Density-matrix bounds for hypofluorous acid (HOF) as F–O–H bends, (12e, 8o)

The model geometry is Cs, with these bond lengths in Å: O–F 1.40; O–H 0.97. Angle: H–O–F 99°. From there the angle F–O–H is set to θ = 75°, 90°, 105°, 120°, 135°, 150°, 165° and 180°. At each point H is the Coulomb Hamiltonian of 12 electrons in the 8 natural orbitals of a ¹A′ CASSCF/cc-pVDZ solution, with 3 inner orbitals (2 a′, 1 a″) kept full. This finite model is defined by its integrals in double precision, and its lower bounds say nothing about the continuum.

Orbitals at 105° (Cs labels; main atomic weights):
1 (a′): F 2p
2 (a′): on F; F 2s 88%
3 (a″): π*(O–F); O 2p 81%, F 2p 19%
4 (a′): on O; O 2s 75%, O 2p 10%
5 (a′): σ(O–H); O 2p 67%, H 1s 28%
6 (a′): σ(O–F); F 2p 56%, O 2p 43%
7 (a′): σ*(O–F); O 2p 50%, F 2p 39%
8 (a′): σ*(O–H); H 1s 60%, O 2p 22%, non-valence 10%

E(θ) is H's lowest singlet eigenvalue, in millihartree (mEh) from −174.743 hartree. The correlation energy will mean its depth below the restricted Hartree–Fock solution of H that is reached from Φ, the closed-shell determinant of these orbitals with most weight in that state. How do the lower bounds hold up along this path, and do MP2 or coupled cluster fall below them?

Energy bounds are rounded outwards (lower ones down, upper ones up), and MP2, CCSD and CCSD(T) energies towards E. The bounds' gaps, and the percentages that follow, come from the printed numbers.

⟨H⟩ is linear in the one- and two-electron density matrices (the moments), so its minimum under conditions that every state obeys is a lower bound, here certified in interval arithmetic. The minimizing moments are called the optimum. With annihilators a, occupations n = a†a and their total N, ⟨B†B⟩ ≥ 0 for any linear combination B of monomials aa (D), a†a† (Q) or a†a (G). For aaa (T1) or a†aa (T2), the three-electron terms cancel in ⟨B†B + BB†⟩ ≥ 0. The moments are spin-invariant, and obey the sum rules ⟨X(N − 12)⟩ = ⟨XS_z⟩ = 0 for X = 1 or a†a.

Full CI gives the trial state Ψ (¹A′), which is numerically exact, so the gaps below are the lower bounds' own slack.
θ | natural occupations | weight of Φ | correlation energy | E ≤
75° | 2.00 2.00 2.00 2.00 1.98 1.92 0.08 0.03 | 0.95 | 90.6 | −66.086
90° | 2.00 2.00 2.00 2.00 1.98 1.92 0.08 0.02 | 0.95 | 87.8 | −85.847
105° | 2.00 2.00 2.00 2.00 1.98 1.92 0.08 0.02 | 0.95 | 86.7 | −87.152
120° | 2.00 2.00 2.00 2.00 1.98 1.92 0.09 0.02 | 0.95 | 87.3 | −72.836
135° | 2.00 2.00 2.00 2.00 1.98 1.91 0.09 0.02 | 0.94 | 88.9 | −45.904
150° | 2.00 2.00 2.00 2.00 1.98 1.91 0.10 0.02 | 0.94 | 90.1 | −9.818
165° | 2.00 2.00 2.00 2.00 1.98 1.91 0.11 0.02 | 0.94 | 87.3 | 29.606
180° | 2.00 2.00 2.00 2.00 1.98 1.93 0.08 0.01 | 0.95 | 76.7 | 55.429

Lower bounds, with each gap as a share of the correlation energy:
θ | DQ | DQG | DQG+T1 | DQG+T1+T2
75° | −200.3 (148%) | −69.45 (3.7%) | −68.44 (2.6%) | −66.171 (0.094%)
90° | −196.4 (126%) | −89.00 (3.6%) | −87.771 (2.2%) | −85.908 (0.069%)
105° | −184.5 (112%) | −90.20 (3.5%) | −88.975 (2.1%) | −87.206 (0.062%)
120° | −163.8 (104%) | −75.85 (3.5%) | −74.739 (2.2%) | −72.888 (0.060%)
135° | −134.3 (99.4%) | −48.97 (3.4%) | −47.873 (2.2%) | −45.955 (0.057%)
150° | −97.8 (98%) | −13.00 (3.5%) | −11.83 (2.2%) | −9.867 (0.054%)
165° | −59.3 (102%) | 26.50 (3.6%) | 27.729 (2.2%) | 29.563 (0.049%)
180° | −33.9 (116%) | 53.449 (2.6%) | 54.144 (1.7%) | 55.390 (0.051%)
mean seconds | 0.3 | 0.5 | 0.9 | 8.3

Next is the DQG optimum, uncertified. An eigenvalue is the least value of a condition's mean square over B with coefficients of norm 1 (– if above −10⁻⁵).
θ | DQG gap | largest difference from Ψ's occupations | T1 eigenvalue | T2 eigenvalue | gap closed by T1
75° | 3.364 | 0.0046 | −0.0023 | −0.0043 | 30%
90° | 3.153 | 0.0037 | −0.0023 | −0.0046 | 39%
105° | 3.048 | 0.0033 | −0.0024 | −0.0046 | 40%
120° | 3.014 | 0.0032 | −0.0023 | −0.0042 | 37%
135° | 3.066 | 0.0036 | −0.0023 | −0.0042 | 36%
150° | 3.182 | 0.0044 | −0.0023 | −0.0044 | 37%
165° | 3.106 | 0.0052 | −0.0023 | −0.0044 | 40%
180° | 1.980 | 0.0031 | −0.0015 | −0.0028 | 35%

At 75°, where the DQG gap is largest in mEh, Ψ has the leading weights |22222200⟩ 0.947, |22222020⟩ 0.035, |22220202⟩ 0.0077 (digits are occupations of that point's natural orbitals, in order). The DQG optimum violates T2, for example on orbitals 5 [σ(O–H)], 6 [σ(O–F)], 7 [σ*(O–F)] and 8 [σ*(O–H)]. Take B₁ = a†₅↓a₆↑a₅↑ and B₂ = a†₇↓a₈↑a₅↑ (braces are anticommutators).
rounded mean of | Ψ | DQG
{B₁†, B₁} = n₅↑(1−n₅↓)n₆↑ + (1−n₅↑)n₅↓(1−n₆↑) = n₅↓ − n₅↑n₅↓ + n₅↑n₆↑ − n₅↓n₆↑ | 0.0021 | 0.0014
{B₂†, B₂} = n₅↑(1−n₇↓)n₈↑ + (1−n₅↑)n₇↓(1−n₈↑) | 0.0010 | −0.0003
{B₁†, B₂} = [n₅↑ + (1−n₅↑)]a†₆↑a†₇↓a₈↑a₅↓ = a†₆↑a†₇↓a₈↑a₅↓ | −0.0007 | −0.0013
The last column's −0.0003 for B₂ is already impossible, and the cross term makes it worse. For B = B₁ + B₂, ⟨B†B + BB†⟩ = 0.0014 − 0.0003 − 2×0.0013 = −0.0015, against 0.0017 in Ψ. Alone, this 2×2 block gives E ≥ −69.38, closing 2.1% of the gap.

That optimum also violates T1, for example on orbitals 5 [σ(O–H)], 6 [σ(O–F)], 7 [σ*(O–F)] and 8 [σ*(O–H)]. Take B₁ = a₆↓a₆↑a₅↑, B₂ = a₇↓a₇↑a₅↑ and B₃ = a₈↓a₈↑a₅↑.
rounded mean of | Ψ | DQG
{B₁†, B₁} = n₅↑n₆↑n₆↓ + (1−n₅↑)(1−n₆↑)(1−n₆↓) = 1 − n₅↑ − n₆↑ − n₆↓ + n₅↑n₆↑ + n₅↑n₆↓ + n₆↑n₆↓ | 0.9499 | 0.9510
{B₂†, B₂} = n₅↑n₇↑n₇↓ + (1−n₅↑)(1−n₇↑)(1−n₇↓) | 0.0451 | 0.0434
{B₃†, B₃} = n₅↑n₈↑n₈↓ + (1−n₅↑)(1−n₈↑)(1−n₈↓) | 0.0008 | 0.0005
{B₁†, B₂} = [n₅↑ + (1−n₅↑)]a†₆↑a†₆↓a₇↓a₇↑ = a†₆↑a†₆↓a₇↓a₇↑ | −0.1836 | −0.1875
{B₁†, B₃} = [n₅↑ + (1−n₅↑)]a†₆↑a†₆↓a₈↓a₈↑ = a†₆↑a†₆↓a₈↓a₈↑ | −0.0056 | 0.0050
{B₂†, B₃} = [n₅↑ + (1−n₅↑)]a†₇↑a†₇↓a₈↓a₈↑ = a†₇↑a†₇↓a₈↓a₈↑ | 0.0028 | 0.0019
For B = B₁ + 4B₂ − 10B₃, the last column gives ⟨B†B + BB†⟩ = 0.9510 + 16×0.0434 + 100×0.0005 − 8×0.1875 − 20×0.0050 − 80×0.0019 = −0.0566, against 0.1707 in Ψ. Alone, this 3×3 block gives E ≥ −69.42, closing 0.9% of the gap.

At 105°, Ψ has the leading weights |22222200⟩ 0.947, |22222020⟩ 0.037, |22220202⟩ 0.0094. The DQG optimum violates T2, for example on orbitals 5 [σ(O–H)], 6 [σ(O–F)], 7 [σ*(O–F)] and 8 [σ*(O–H)]. Take B₁ = a†₆↓a₇↑a₅↑ and B₂ = a†₅↓a₈↑a₅↑.
rounded mean of | Ψ | DQG
{B₁†, B₁} = n₅↑(1−n₆↓)n₇↑ + (1−n₅↑)n₆↓(1−n₇↑) = n₆↓ − n₅↑n₆↓ + n₅↑n₇↑ − n₆↓n₇↑ | 0.0463 | 0.0445
{B₂†, B₂} = n₅↑(1−n₅↓)n₈↑ + (1−n₅↑)n₅↓(1−n₈↑) | 0.0004 | 0.0002
{B₁†, B₂} = −[n₅↑ + (1−n₅↑)]a†₅↓a†₇↑a₈↑a₆↓ = −a†₅↓a†₇↑a₈↑a₆↓ | 0.0034 | 0.0072
In the last column the cross term's size exceeds the Cauchy–Schwarz limit √(0.0445×0.0002) = 0.0030. For B = B₁ − 4B₂, ⟨B†B + BB†⟩ = 0.0445 + 16×0.0002 − 8×0.0072 = −0.0099, against 0.0255 in Ψ. Alone, this 2×2 block gives E ≥ −89.96, closing 7.9% of the gap.

That optimum also violates T1, for example on orbitals 5 [σ(O–H)], 6 [σ(O–F)], 7 [σ*(O–F)] and 8 [σ*(O–H)]. Take B₁ = a₇↑a₅↓a₅↑ and B₂ = a₈↑a₆↓a₅↑.
rounded mean of | Ψ | DQG
{B₁†, B₁} = n₅↑n₅↓n₇↑ + (1−n₅↑)(1−n₅↓)(1−n₇↑) = 1 − n₅↑ − n₅↓ − n₇↑ + n₅↑n₅↓ + n₅↑n₇↑ + n₅↓n₇↑ | 0.0483 | 0.0462
{B₂†, B₂} = n₅↑n₆↓n₈↑ + (1−n₅↑)(1−n₆↓)(1−n₈↑) | 0.0008 | 0.0005
{B₁†, B₂} = [n₅↑ + (1−n₅↑)]a†₅↓a†₇↑a₈↑a₆↓ = a†₅↓a†₇↑a₈↑a₆↓ | −0.0034 | −0.0072
In the last column the cross term's size exceeds the Cauchy–Schwarz limit √(0.0462×0.0005) = 0.0048. For B = B₁ + 5B₂, ⟨B†B + BB†⟩ = 0.0462 + 25×0.0005 − 10×0.0072 = −0.0133, against 0.0343 in Ψ. Alone, this 2×2 block gives E ≥ −90.12, closing 2.6% of the gap.

At 180°, Ψ has the leading weights |22222200⟩ 0.952, |22222020⟩ 0.034, |22221111⟩ 0.0033. The DQG optimum violates T2, for example on orbitals 5 [π on O], 7 [σ*(O–F)] and 8 [outer O p]. Take B₁ = a†₅↓a₈↑a₇↑ and B₂ = a†₇↓a₈↑a₅↑.
rounded mean of | Ψ | DQG
{B₁†, B₁} = (1−n₅↓)n₇↑n₈↑ + n₅↓(1−n₇↑)(1−n₈↑) = n₅↓ − n₅↓n₇↑ − n₅↓n₈↑ + n₇↑n₈↑ | 0.95217 | 0.95256
{B₂†, B₂} = n₅↑(1−n₇↓)n₈↑ + (1−n₅↑)n₇↓(1−n₈↑) | 0.00239 | 0.00195
{B₁†, B₂} = −[n₈↑ + (1−n₈↑)]a†₇↑a†₇↓a₅↓a₅↑ = −a†₇↑a†₇↓a₅↓a₅↑ | 0.04133 | 0.04595
In the last column the cross term's size exceeds the Cauchy–Schwarz limit √(0.95256×0.00195) = 0.04310. For B = B₁ − 18B₂, ⟨B†B + BB†⟩ = 0.95256 + 324×0.00195 − 36×0.04595 = −0.06984, against 0.23865 in Ψ. Alone, this 2×2 block, the better of two tried, gives E ≥ 53.454, closing 0.3% of the gap.

MP2, CCSD (iterated from the CISD amplitudes) and CCSD(T) are floating-point values for the same H, on the restricted Hartree–Fock solution that Φ relaxes to.
θ | HOMO–LUMO gap (hartree) | MP2 | CCSD | CCSD(T)
75° | 0.83 | −43.3 | −65.00 | −65.72
90° | 0.84 | −61.6 | −85.19 | −85.64
105° | 0.83 | −62.1 | −86.61 | −86.988
120° | 0.81 | −46.8 | −72.28 | −72.664
135° | 0.77 | −18.6 | −45.30 | −45.710
150° | 0.73 | 18.6 | −9.15 | −9.60
165° | 0.68 | 57.3 | 30.30 | 29.85
180° | 0.69 | 76.2 | 55.78 | 55.572
All the values shown lie above the upper bounds, and so above E.

One point's lower bound and another's upper bound enclose E(180°) − E(105°), which the trial energies put at 142.581.
conditions | at least | at most | width over that
DQG | 53.449 − (−87.152) = 140.601 | 55.429 − (−90.20) = 145.629 | 3.5%
DQG+T1 | 54.144 − (−87.152) = 141.296 | 55.429 − (−88.975) = 144.404 | 2.2%
DQG+T1+T2 | 55.390 − (−87.152) = 142.542 | 55.429 − (−87.206) = 142.635 | 0.065%
DQG+T1+T2 proves that 105° is the lowest of these points in this orbital space, whereas DQG+T1 cannot rule out 90°.